Bounds from concavity in the t–J model on a chain with hexagons and five sites per cell at n = 1/2

Spin-½ electrons move on an infinite one-dimensional lattice with sites A, B, C, D and E in each cell, and the operators c are projected so that no site is doubly occupied. Each cell's bonds, with the far end's cell offset in brackets, are of four types:
  α: A–D, C–D
  β: A–E, B–C
  γ: B–E(1), E–B(1)
  δ: D–D(1)
Coordination numbers are 2 for A and C, 3 for B and E, and 4 for D.

  H = Σ_bonds [−t T_ij + J(S_i·S_j − (1/4) n_i n_j)],

with T_ij = Σ_σ (c†_iσ c_jσ + h.c.), n_i = n_i↑ + n_i↓ and S_i the spin at i. Here t = 1 and J = 0.3. There are n = 1/2 electrons per site, or 5/2 per cell, and e is the ground-state energy per site. What do energy bounds at other values of J prove about w = ⟨∂H/∂J⟩ per site, in any ground state at J = 0.3?

Bounds on e and w are rounded outwards (lower ones down, upper ones up). Gaps come from the printed numbers.

Here w = 0.4⟨S_i·S_j on α bonds⟩ − 0.1⟨n_i n_j on α bonds⟩ + 0.4⟨S_i·S_j on β bonds⟩ − 0.1⟨n_i n_j on β bonds⟩ + 0.4⟨S_i·S_j on γ bonds⟩ − 0.1⟨n_i n_j on γ bonds⟩ + 0.2⟨S_i·S_j on δ bonds⟩ − 0.05⟨n_i n_j on δ bonds⟩, averaged over equivalent terms. The ground state at J = 0.3 is a trial state at any other J, so e(J) ≤ e(0.3) + (J − 0.3)w. A lower bound at a larger J therefore limits w from below, and one at a smaller J from above.

Lower bounds come from Anderson's argument. In a symmetry-averaged state equivalent terms have equal means, so one cell of H − μ Σ n_i has the same mean as any cluster operator h with the same total coefficient for each type of term. That mean is at least the lowest level of h over all particle numbers. The equivalent sites are A ~ C and B ~ E. The coefficients are optimized on the sites A0 D0 E0 B1 D1, and then on A0 B0 C0 D0 E0 A1 B1 C1 D1 E1, in 1 s a point. Sites are named by position, so B1 is site B of cell 1. Upper bounds are from matrix-product states of bond dimension up to 56. The gap between the two is given relative to the energy that the upper bound gains over uncorrelated sites, filled at random.

At J = 0.3, with sites numbered from 1 as listed, the coefficients on five sites, at μ = −0.28, round to
  h = −2 T_12 − 2 T_13 − 2 T_34 − T_25 + 0.6 S_1·S_2 + 0.6 S_1·S_3 + 0.6 S_3·S_4 + 0.3 S_2·S_5 − 0.15 n_1 n_2 − 0.15 n_1 n_3 − 0.15 n_3 n_4 − 0.075 n_2 n_5 + 0.56 n_1 + 0.4 n_3 + 0.16 n_4 + 0.21 n_2 + 0.07 n_5.
With 0, 1, 2, … electrons the lowest levels are about 0.00, −2.90, −4.308, −4.303, −3.09, −0.14. The proved minimum gives e ≥ [−4.3082 − 0.28 × 2.5]/5 ≥ −1.002.

At J = 0.6, the coefficients on five sites, at μ = −0.57, round to
  h = −2 T_12 − 2 T_13 − 2 T_34 − T_25 + 1.2 S_1·S_2 + 1.2 S_1·S_3 + 1.2 S_3·S_4 + 0.6 S_2·S_5 − 0.3 n_1 n_2 − 0.3 n_1 n_3 − 0.3 n_3 n_4 − 0.15 n_2 n_5 + 1.14 n_1 + 0.81 n_3 + 0.33 n_4 + 0.43 n_2 + 0.14 n_5.
The levels are about 0.00, −2.51, −3.831, −3.832, −2.88, −0.23. The proved minimum gives e ≥ [−3.8322 − 0.57 × 2.5]/5 ≥ −1.052.

The table's other lower bounds, including all those on 10 sites, come from separate certificates that are not shown. Unless stated otherwise, what follows uses the better lower bound in each row.
J | lower bound, 5 sites | lower bound, 10 sites | upper bound | uncorrelated sites | gap
0 | −0.955 | −0.883 | – | – | –
0.075 | −0.967 | −0.883 | – | – | –
0.15 | −0.978 | −0.884 | −0.743 | −0.013 | 19%
0.225 | −0.990 | −0.891 | – | – | –
0.3 | −1.002 | −0.898 | −0.756 | −0.026 | 19%
0.45 | −1.026 | −0.913 | – | – | –
0.6 | −1.052 | −0.936 | −0.793 | −0.053 | 19%
0.9 | −1.107 | −0.992 | – | – | –
1.2 | −1.166 | −1.058 | – | – | –

The chords from J = 0.3 are:
  to 0: w ≤ (−0.756 + 0.883)/0.3 ≤ 0.424
  to 0.075: w ≤ (−0.756 + 0.883)/0.225 ≤ 0.565
  to 0.15: w ≤ (−0.756 + 0.884)/0.15 ≤ 0.854
  to 0.225: w ≤ (−0.756 + 0.891)/0.075 ≤ 1.800
  to 0.45: w ≥ (−0.913 + 0.756)/0.15 ≥ −1.047
  to 0.6: w ≥ (−0.936 + 0.756)/0.3 ≥ −0.600
  to 0.9: w ≥ (−0.992 + 0.756)/0.6 ≥ −0.394
  to 1.2: w ≥ (−1.058 + 0.756)/0.9 ≥ −0.336
So −0.336 ≤ w ≤ 0.424, from J = 1.2 and 0. The trial state has −0.102 (uncertified). With five sites the range is −0.456 to 0.664. The short chord to 0.45 is not the best, and over so small a step the gap 0.142 amounts to 0.95 in w.

At J = 0.15 the best chords go to 1.2 and 0: w ≥ (−1.058 + 0.743)/1.05 ≥ −0.300 and w ≤ (−0.743 + 0.883)/0.15 ≤ 0.934, against 0.000 in the trial state.
At J = 0.6 the best chords go to 1.2 and 0: w ≥ (−1.058 + 0.793)/0.6 ≥ −0.442 and w ≤ (−0.793 + 0.883)/0.6 ≤ 0.150, against −0.138 in the trial state.
These two ranges overlap, so they do not prove that w changes at all. Concavity also fills in the table: e(0.375) is at least the average of −0.898 and −0.913, so at least −0.906, and at most −0.756 + 0.075 × (0.424) ≤ −0.724.